Saturation field of competing exchange on the triangle-decorated hexagonal close-packed lattice, J = (1, 1, −2, 1)

Spins 1/2 sit on the infinite hexagonal close-packed lattice with an extra site joined to both ends of every bond. Its 3D cell has 14 sites (A1, A2, B1 to B6, C1 to C6), and A1(1,0,0) is A1 shifted by (1,0,0) cells. Each cell's 36 bonds form four symmetry classes:
class 1, J₁ = 1: A1–A1(1,0,0), A1–A1(0,1,0), A1–A1(1,1,0), A2–A2(1,0,0), A2–A2(0,1,0), A2–A2(1,1,0) (original bonds, making sheets)
class 2, J₂ = 1: A1–B1, A1–B1(1,1,0), A1–B5, A1–B5(1,0,0), A1–B6, A1–B6(0,−1,0), A2–B2, A2–B2(0,−1,0), A2–B3, A2–B3(−1,0,0), A2–B4, A2–B4(−1,−1,0) (making sheets)
class 3, J₃ = −2: A1–A2, A1–A2(−1,0,0), A1–A2(0,1,0), A1–A2(0,0,−1), A1–A2(−1,0,−1), A1–A2(0,1,−1) (original bonds, making a connected net)
class 4, J₄ = 1: A1–C1(−1,0,−1), A1–C2, A1–C3(0,1,−1), A1–C4(0,0,−1), A1–C5(−1,0,0), A1–C6, A2–C1, A2–C2(0,−1,0), A2–C3, A2–C4, A2–C5, A2–C6 (making a connected net)
H = Σ J Sᵢ·Sⱼ − h Σ Sᶻᵢ counts each bond once, with ħ = 1. Bound h*, the least h at which the fully polarized state is a ground state.

Bounds are rounded outwards (lower ones down, upper ones up). Gaps and percentages come from the printed bounds.

Let p₁, p₂, p₃, p₄ average the singlet projector Π = 1/4 − S·S by class, and n average ν = 1/2 − Sᶻ. A cell's energy exceeds the polarized state's by −6p₁ − 12p₂ + 12p₃ − 12p₄ + 14hn. Since 0 ≤ Πᵢⱼ ≤ νᵢ + νⱼ, and the antiferromagnetic couplings sum to 18 at A1, 2 at B1 and 2 at C1, h* ≤ 18.

Give a magnon, or one flipped spin, the amplitudes u = 6, 6, −1, −1, −1, −1, −1, −1, −1, −1, −1, −1, −1, −1 on A1, A2, B1, B2, B3, B4, B5, B6, C1, C2, C3, C4, C5, C6 in every cell. A bond's Π is then (Δu)²/2, and by class Σ(Δu)² is 0, 12 × 7² = 588, 0 and 12 × 7² = 588. So h* ≥ (588 + 588)/(2 × 84) = 7.

Each of these optimized states lies below the polarized one for h under its entry, by interval arithmetic.
state | h* ≥
one magnon, with Bloch phases (84°, −92°, 0°) per cell | 7.215
two 14-site clusters, repeated by (1,0,0) (0,1,0) (0,0,2), with n = 0.06 | 6.639
one 14-site cluster joined by two 4-site gates, repeated by (1,0,0) (0,1,0) (0,0,1), with n = 0.07 | 6.642
A search for compact bound states of two, three or four magnons found none that beats one magnon.

Spread the coefficients of −6p₁ − 12p₂ + 12p₃ − 12p₄ + 14hn over a cluster to make an operator W, perhaps with added terms whose weights cancel over equivalent places. If W ≥ 0, then summing its symmetry copies shows that no state lies below the polarized one, so h* ≤ h. Here are five of 37 clusters tried with tuned weights, each the best trade-off of bound and simplicity in its size range, except III, picked as a weaker contrast:
I, a class-1 triangle with five of its 56 neighbours: A1, A1(1,0,0), A1(0,−1,0), B6(0,−1,0), A2, A2(0,0,−1), C5, C1(0,0,−1)
II, a class-4 bond with eight of its 23 neighbours: A1, C1(−1,0,−1), A2(−1,0,−1), A2(−1,0,0), A1(−1,0,0), A1(−1,−1,0), A2(0,0,−1), A2(0,1,−1), B1, B5
III, a tetrahedron with six of its 67 neighbours: A1, A2, A2(−1,0,0), A2(0,1,0), C2, C6, C5(−1,0,0), B2, B3(−1,0,0), B4(−1,0,0)
IV, C1 with its two neighbours and eight further sites: C1, A2, A1(1,0,1), A1(1,0,0), A2(0,0,1), A1(0,0,1), A2(1,0,0), A1(0,−1,1), A2(1,1,0), B2(1,0,0), B6(0,−1,1)
V, a class-4 bond with twelve of its 23 neighbours: A1, C1(−1,0,−1), A2(−1,0,−1), A2(−1,0,0), A1(−1,0,0), A1(−1,−1,0), A2(0,0,−1), A2(0,1,−1), A1(0,1,0), A1(0,−1,0), A1(1,0,0), A1(1,1,0), B1, B5
The table has the best h at which a search by Newton's method certified each, to 0.001, with the number of free weights in brackets.
cluster | sites | equal weights | tuned weights | added pair terms | added three-site terms | gap relative to 7.215 | seconds
I | 8 | 10.530 | 7.563 (5) | 7.557 (11) | 7.557 (20) | 4.7% | 4
II | 10 | 16.440 | 7.482 (13) | 7.431 (35) | not run | 3.0% | 9
III | 10 | 8.275 | 7.554 (2) | 7.552 (4) | 7.552 (5) | 4.7% | 2
IV | 11 | 11.880 | 7.455 (6) | 7.418 (16) | 7.399 (43) | 2.6% | 23
V | 14 | 30.302 | 7.412 (22) | 7.346 (76) | not run | 1.8% | 130

At h = 7.46, number the sites of IV from 1 to 11 and share out these weights evenly:
Π, class 1, total −6: −3.99 over 2–7, 2–9, 3–6, 3–8; −2.01 over 6–8, 7–9
Π, class 2, total −12: −12 over 6–11, 7–10, 8–11, 9–10
Π, class 3, total 12: 2.25 over 2–3; 1.75 over 2–4, 3–5; 5.31 over 2–6, 2–8, 3–7, 3–9; 2.69 over 4–7, 4–9, 5–6, 5–8
Π, class 4, total −12: −12 over 1–2, 1–3
ν, A sites, total 14.92: 6.94 over 2, 3; −0.43 over 4, 5; 8.41 over 6, 7, 8, 9
ν, B sites, total 44.76: 44.76 over 10, 11
ν, C sites, total 44.76: 44.76 over 1
With 1 to 6 flipped spins, W's lowest levels are 0.0079, 0.0012, 0.0050, 0.0014, 0.0022, 0.31, and no other sector of flipped spins goes below the least of them. Interval Cholesky factorization proves W ≥ 0.0012 outside the polarized state, where it vanishes, so h* ≤ 7.46. The table's 7.455 comes from a separate certificate at that h, with the weights tuned to seven decimals.

The best upper bound is the table's entry for V with added pair terms, whose certificate isn't printed. So 7.215 ≤ h* ≤ 7.346. Cluster V closes 99% of the distance from 18 to 7.215. No state tried beats the single magnon's 7.215, but the bounds leave room for one.